Lattice gas on the rock-salt lattice, with V₁, V₂′, ε_A and ε_B

The infinite rock-salt lattice consists of the integer points (x, y, z), of type A where x + y + z is even and B where it is odd, with metric R² = x² + y² + z². Each site has an occupation n = 0 or 1, and H = Σ V nᵢnⱼ, counting each pair once, with couplings labelled by symmetry class. A particle also costs ε_A on type A and ε_B on type B.

class | R² | example | pairs per site
1 | 1 | (0,0,0) to (1,0,0), A–B | 3
2′ | 2 | (1,0,0) to (0,1,0), B–B | 3

Bound the least energy per site E₀ at each density θ from 0 to 1, for (V₁, V₂′, ε_A, ε_B) = (5, 1, 0, 5), (10, 2, 1, 0) and (−10, 6, 0, 5).

With spatial averages θ = ⟨n⟩ and P = ⟨nᵢnⱼ⟩, the energy per site is E = 3V₁P₁ + 3V₂′P₂′ + (1/2)ε_A θ_A + (1/2)ε_B θ_B. An inequality that holds in every state of a small cluster can be averaged over all the cluster's symmetry images. That makes it a linear constraint on these moments in any configuration, periodic or not. Below, a, b, c, … are the values on a cluster's sites, in order, and brackets give the classes of their pairs. Coexisting domains of two structures attain the chord between their points (θ, E). Kanamori's method proves a chord to be E₀ by writing E minus the chord as a sum of nonnegative terms. Overall θ = (θ_A + θ_B)/2.

For (5, 1, 0, 5), E = (5/2)θ_B + 15P₁ + 3P₂′. A search of periodic cells suggests these structures, with moments (θ_A, θ_B, P₁, P₂′):
I: the empty lattice; (0, 0, 0, 0); θ = 0, E = 0
II: particles on type A and vacancies on type B; (1, 0, 0, 0); θ = 1/2, E = 0
III: vacancies only at (1,0,0), (0,1,0), (0,0,1), with periods (2,0,0), (0,2,0), (0,0,2) (8-site cell, space group Pm-3m); (1, 1/4, 1/4, 0); θ = 5/8, E = 35/8
IV: vacancies only at (0,0,1), with periods (1,0,1), (1,0,−1), (0,2,0) (4-site cell, space group P4/mmm); (1, 1/2, 1/2, 1/6); θ = 3/4, E = 37/4
V: vacancies only at (1,0,0), with periods (2,0,0), (0,2,0), (0,0,2) (8-site cell, space group Pm-3m); (1, 3/4, 3/4, 1/2); θ = 7/8, E = 117/8
VI: the full lattice; (1, 1, 1, 1); θ = 1, E = 41/2

Chord I–II is exact, as E = (5/2)θ_B + 15P₁ + 3P₂′ ≥ 0.
On the pair a (0,0,0), b (1,0,0) [types AB; in class 1], L₁ = ⟨(1−a)(1−b)⟩ = 1 − θ_A − θ_B + P₁ ≥ 0.
Chord II–III is exact, as E − (35θ − 35/2) = 15L₁ + (5/2)(1 − θ_A) + 3P₂′ ≥ 0.
On the regular tetrahedron a (1,0,0), b (0,1,0), c (0,0,1), d (1,1,1) [types BBBB; all pairs in class 2′], the integer N = a+b+c+d has ⟨N⟩ = 4θ_B and ⟨N²⟩ = 4θ_B + 12P₂′, so (N−1)(N−2) ≥ 0 gives L₂ = 1 − 4θ_B + 6P₂′ ≥ 0.
Chord III–IV is exact, as E − (39θ − 20) = 15L₁ + (1/2)L₂ + (9/2)(1 − θ_A) ≥ 0.
On the sites of L₂, N = a+b+c+d has ⟨N⟩ = 4θ_B and ⟨N²⟩ = 4θ_B + 12P₂′, so (N−2)(N−3) ≥ 0 gives L₃ = 3 − 8θ_B + 6P₂′ ≥ 0.
Chord IV–V is exact, as E − (43θ − 23) = 15L₁ + (1/2)L₃ + (13/2)(1 − θ_A) ≥ 0.
On (1,0,0), (0,1,0) [types BB; in class 2′], L₄ = ⟨(1−a)(1−b)⟩ = 1 − 2θ_B + P₂′ ≥ 0.
Chord V–VI is exact, as E − (47θ − 53/2) = 15L₁ + 3L₄ + (17/2)(1 − θ_A) ≥ 0.

So at chemical potential μ the ground state has θ = 1/2 for 0 < μ < 35, θ = 5/8 for 35 < μ < 39, θ = 3/4 for 39 < μ < 43 and θ = 7/8 for 43 < μ < 47. A linear program at fixed θ also bounds E₀, starting from the range that the one-site moments leave each term alone (Fréchet's inequalities). The table gives its bound at the θ of II, III, IV and V as larger clusters are admitted, and the worst gap there, relative to the 23/4 by which II beats a random arrangement with the same θ, which has E = 23/4.

θ | 1/2 | 5/8 | 3/4 | 7/8 | gap
each term alone (Fréchet) | 0 | 35/8 | 35/4 | 117/8 | 8.7%
plus L on ≤ 4 sites | 0 | 35/8 | 37/4 | 117/8 | 0

For (10, 2, 1, 0), E = (1/2)θ_A + 30P₁ + 6P₂′. The candidates are:
I: θ = 0, E = 0
VII: particles only at (1,0,0), with periods (2,0,0), (0,2,0), (0,0,2) (8-site cell, space group Pm-3m); (0, 1/4, 0, 0); θ = 1/8, E = 0
VIII: particles only at (0,0,0), (1,1,1), with periods (2,0,0), (0,2,0), (0,0,2) (8-site cell, space group Pm-3m); (1/4, 1/4, 0, 0); θ = 1/4, E = 1/8
II: θ = 1/2, E = 1/2
III: θ = 5/8, E = 8
IV: θ = 3/4, E = 33/2
V: θ = 7/8, E = 26
VI: θ = 1, E = 73/2

Chord I–VII is exact, as E = (1/2)θ_A + 30P₁ + 6P₂′ ≥ 0.
Chord VII–VIII is exact, as E − (θ − 1/8) = (1/8)L₂ + 30P₁ + (21/4)P₂′ ≥ 0.
On the tetrahedron a (0,0,0), b (1,0,0), c (0,1,0), d (0,0,1) [types ABBB; ab, ac, ad in class 1; bc, bd, cd in 2′], N = a+b+c+d has ⟨N⟩ = θ_A + 3θ_B and ⟨N²⟩ = θ_A + 3θ_B + 6P₁ + 6P₂′, so (N−1)(N−2) ≥ 0 gives L₅ = 1 − θ_A − 3θ_B + 3P₁ + 3P₂′ ≥ 0.
Chord VIII–II is exact, as E − ((3/2)θ − 1/4) = (1/4)L₅ + (117/4)P₁ + (21/4)P₂′ ≥ 0.
Chord II–III is exact, as E − (60θ − 59/2) = (117/4)L₁ + (1/4)L₅ + (21/4)P₂′ ≥ 0.
Chord III–IV is exact, as E − (68θ − 69/2) = 30L₁ + L₂ + (7/2)(1 − θ_A) ≥ 0.
Chord IV–V is exact, as E − (76θ − 81/2) = 30L₁ + L₃ + (15/2)(1 − θ_A) ≥ 0.
Chord V–VI is exact, as E − (84θ − 95/2) = 30L₁ + 6L₄ + (23/2)(1 − θ_A) ≥ 0.
So θ = 1/8 for 0 < μ < 1, θ = 1/4 for 1 < μ < 3/2, θ = 1/2 for 3/2 < μ < 60, θ = 5/8 for 60 < μ < 68, θ = 3/4 for 68 < μ < 76 and θ = 7/8 for 76 < μ < 84. At θ = 1/2 the linear program's bound, with Fréchet's inequalities always kept, drops from 1/2 to 3/8 without L₅. No other single L matters there.

For (−10, 6, 0, 5), E = (5/2)θ_B − 30P₁ + 18P₂′. The candidates are:
I: θ = 0, E = 0
IV: θ = 3/4, E = −43/4
V: θ = 7/8, E = −93/8
VI: θ = 1, E = −19/2

On the sites of L₁, L₆ = ⟨b(1−a)⟩ = θ_B − P₁ ≥ 0.
On the sites of L₅, N = b+c+d−a has ⟨N⟩ = −θ_A + 3θ_B and ⟨N²⟩ = θ_A + 3θ_B − 6P₁ + 6P₂′, so N(N−1) ≥ 0 gives L₇ = θ_A − 3P₁ + 3P₂′ ≥ 0.
On a (0,0,0), b (1,0,0), c (0,1,0), d (1,1,0), e (0,0,1), f (1,0,1), g (1,1,1) [types ABBABAB], add these lines, whose means follow the arrows:
  a + d + f → 3θ_A
  b → θ_B
  −(ab + ac + ae + bd + bf + cd + dg + ef + fg) → −9P₁
  bc + be + bg + ce + cg + eg → 6P₂′
Over 2⁷ states the least sum is 0, so L₈ = 3θ_A + θ_B − 9P₁ + 6P₂′ ≥ 0.
Chord I–IV is exact, as E + (43/3)θ = (17/2)L₆ + (11/3)L₇ + (7/6)L₈ ≥ 0.
Chord IV–V is exact, as E − (−7θ − 11/2) = (11/6)L₃ + (39/2)L₆ + (7/6)L₈ ≥ 0.
Chord V–VI is exact, as E − (17θ − 53/2) = 18L₄ + 30L₆ + (17/2)(1 − θ_A) ≥ 0.
So θ = 3/4 for −43/3 < μ < −7 and θ = 7/8 for −7 < μ < 17. At θ = 3/4 the linear program's bound drops from −43/4 to −93/8 without L₈. No other single L matters there.

The searches whose results were kept took 0.8 s.